Stability against breakup of charges (+2, +2, −2, −1, −1) of masses (∞, 10, 1.5, 1, 1)

Five point charges move in continuous three-dimensional space, with H = Σ pᵢ²/2mᵢ + Σᵢ<ⱼ qᵢqⱼ/rᵢⱼ and ħ = 1. Particles 1 to 5 have charges +2, +2, −2, −1, −1 and masses ∞, 10, 1.5, 1, 1. E is the bottom of the spectrum, with identical particles symmetric in space. Labels such as 13 name groups of particles. Is there a bound state, and by how much?

All bounds are rounded outwards (lower ones down, upper ones up), with T rounded up. Percentages come from the printed numbers and, except the first trial function's, are rounded down.

By the HVZ theorem the continuum starts at the lowest breakup into two fragments. A trial energy proves binding only against lower bounds on those. A fragment with no attraction counts as 0, and a pair with attraction −g/r and ν = 1/mᵢ + 1/mⱼ has −g²/(2ν). Triples are bounded below by a verified local energy (Barta) or by their pairs, and quadruples by a splitting into triples. Upper bounds come from Gaussians or from their own breakups. Rounded outwards:
13: g = 4, ν = 2/3, energy −12
14, 15: g = 2, ν = 1, energy −2
23: g = 4, ν = 23/30, energy [−10.4348, −10.4347]
24, 25: g = 2, ν = 1.1, energy [−1.8182, −1.8181]
123: [−12.6895, −12.6359], at least 5.2% below its pair 13
124, 125: [−2.0035, −2.0000], not shown to be below its pair 14
134, 135: [−12.0207, −12.0000], not shown to be below its pair 13
145: [−2.9118, −2.9037], at least 45% below its pair 14
234, 235: [−10.4519, −10.4347], not shown to be below its pair 23
245: [−2.6351, −2.6300], at least 44% below its pair 24
1234, 1235: [−15.9493, −14.5755]
1245: [−4.0500, −3.8181]
1345: [−12.0225, −12.0000]
2345: [−10.4493, −10.4347]

The breakups, up to symmetry, are:
fragments | their charges | energy
245 + 13 | 0, 0 | [−14.6351, −14.6300]
1234 + 5 | +1, −1 | [−15.9493, −14.5755]
134 + 25 | −1, +1 | [−13.8389, −13.8181]
145 + 23 | 0, 0 | [−13.3466, −13.3384]
123 + 45 | +2, −2 | [−12.6895, −12.6359]
234 + 15 | −1, +1 | [−12.4519, −12.4347]
1345 + 2 | −2, +2 | [−12.0225, −12.0000]
2345 + 1 | −2, +2 | [−10.4493, −10.4347]
1245 + 3 | +2, −2 | [−4.0500, −3.8181]
124 + 35 | +3, −3 | [−2.0035, −2.0000]
345 + 12 | −4, +4 | 0
The threshold is in [−15.9493, −14.6300]. If the lowest breakup has oppositely charged fragments, their 1/r tail binds them. So it's enough to get below the breakups whose fragments aren't oppositely charged, which lie at or above −14.6351 (245 + 13).

A first trial function is exp(−Σ aᵢⱼrᵢⱼ²), with a₁₃ = 10, a₁₄ = a₁₅ = 0.013, a₂₃ = 0.052, a₂₄ = a₂₅ = 0.62 and the rest zero. Its kinetic energy is (3/2)Σaν ≈ (3/2)(10 × 2/3 + 2 × 0.013 × 1 + 0.052 × 23/30 + 2 × 0.62 × 1.1) ≈ 12.14. Each ⟨1/r⟩ is √(8/(πΩ)), where Ω is the pair's resistance in a network of conductances aᵢⱼ: Ω₁₂ = 12.95, Ω₁₃ = 0.09983, Ω₁₄ = Ω₁₅ = 14.01, Ω₂₃ = 12.92, Ω₂₄ = Ω₂₅ = 1.585, Ω₃₄ = Ω₃₅ = 13.98, Ω₄₅ = 3.160. The potential energy is 4 × 0.4434 − 4 × 5.051 − 4 × 0.4263 − 4 × 0.4440 − 4 × 1.268 + 4 × 0.4268 + 0.8977 ≈ −24.38. The total, about −12.24, is 23% short of −15.9493.

Sums of such Gaussians, symmetrized and with every aᵢⱼ locally optimized as a random search adds terms, under a growing cap on their widths, give in ball arithmetic the upper bounds U. Margins are relative, and rounded down.
Gaussians | U | margin below −15.9493 | below −14.6300 (no proof) | seconds
1 | −12.51 | −21.6% | −14.5% | 0.07
4 | −14.43 | −9.53% | −1.37% | 0.3
12 | −14.60 | −8.46% | −0.206% | 1.0
35 | −15.3947 | −3.48% | 5.22% | 2.2
100 | −15.4659 | −3.04% | 5.71% | 6.0
300 | −15.4745 | −2.98% | 5.77% | 23

U first passes −14.6351 with 35 Gaussians, so the system is bound. But U doesn't get below −15.9493, so no least binding energy is proved. A separate splitting of H into triples gives E ≥ −18.941, so the binding energy is at most 4.32.

In the last trial state (⟨1/r⟩ is rounded so as to raise the energy, and ⟨r⟩ is uncertified):
pairs | qᵢqⱼ | ⟨1/r⟩ | ⟨r⟩ | ⟨r⟩ of the pair alone
12 | +4 | 2.3320 | 0.488 | –
13 | −4 | 5.0746 | 0.306 | 0.250
14, 15 | −2 | 1.5055 | 0.991 | 0.750
23 | −4 | 3.5493 | 0.429 | 0.288
24, 25 | −2 | 1.5366 | 0.989 | 0.825
34, 35 | +2 | 1.3656 | 1.03 | –
45 | +1 | 0.92575 | 1.45 | –
Its potential energy is thus V ≤ −30.947, and its kinetic energy is found to be T ≤ 10.344/m₂ + 17.538/m₃ + 1.3744/m₄ + 1.3744/m₅. For other masses the same state, best dilated, gives E ≤ −V²/(4T). That proves binding if it's below each breakup whose fragments don't have opposite charges, since a 1/r tail binds any that do. For a fragment of three or more, lighter particles keep the lower bound, and ones f times as heavy at worst multiply it by f. For example:
change | T | E ≤ | those breakups ≥ | verdict
m₂ × 0.8 | 15.734 | −15.217 | −14.636 (13 + 245) | bound
m₂ × 1.25 | 15.269 | −15.680 | −15.294 (13 + 245) | bound
m₃ × 0.8 | 18.399 | −13.013 | −12.236 (13 + 245) | bound
m₃ × 1.25 | 13.137 | −18.225 | −17.636 (13 + 245) | bound
m₄ × 0.8 | 15.819 | −15.135 | −14.636 (13 + 245) | bound
m₄ × 1.25 | 15.201 | −15.750 | −15.294 (13 + 245) | bound
m₄ and m₅ × 0.8 | 16.163 | −14.813 | −14.636 (13 + 245) | bound
m₄ and m₅ × 1.25 | 14.926 | −16.041 | −15.294 (13 + 245) | bound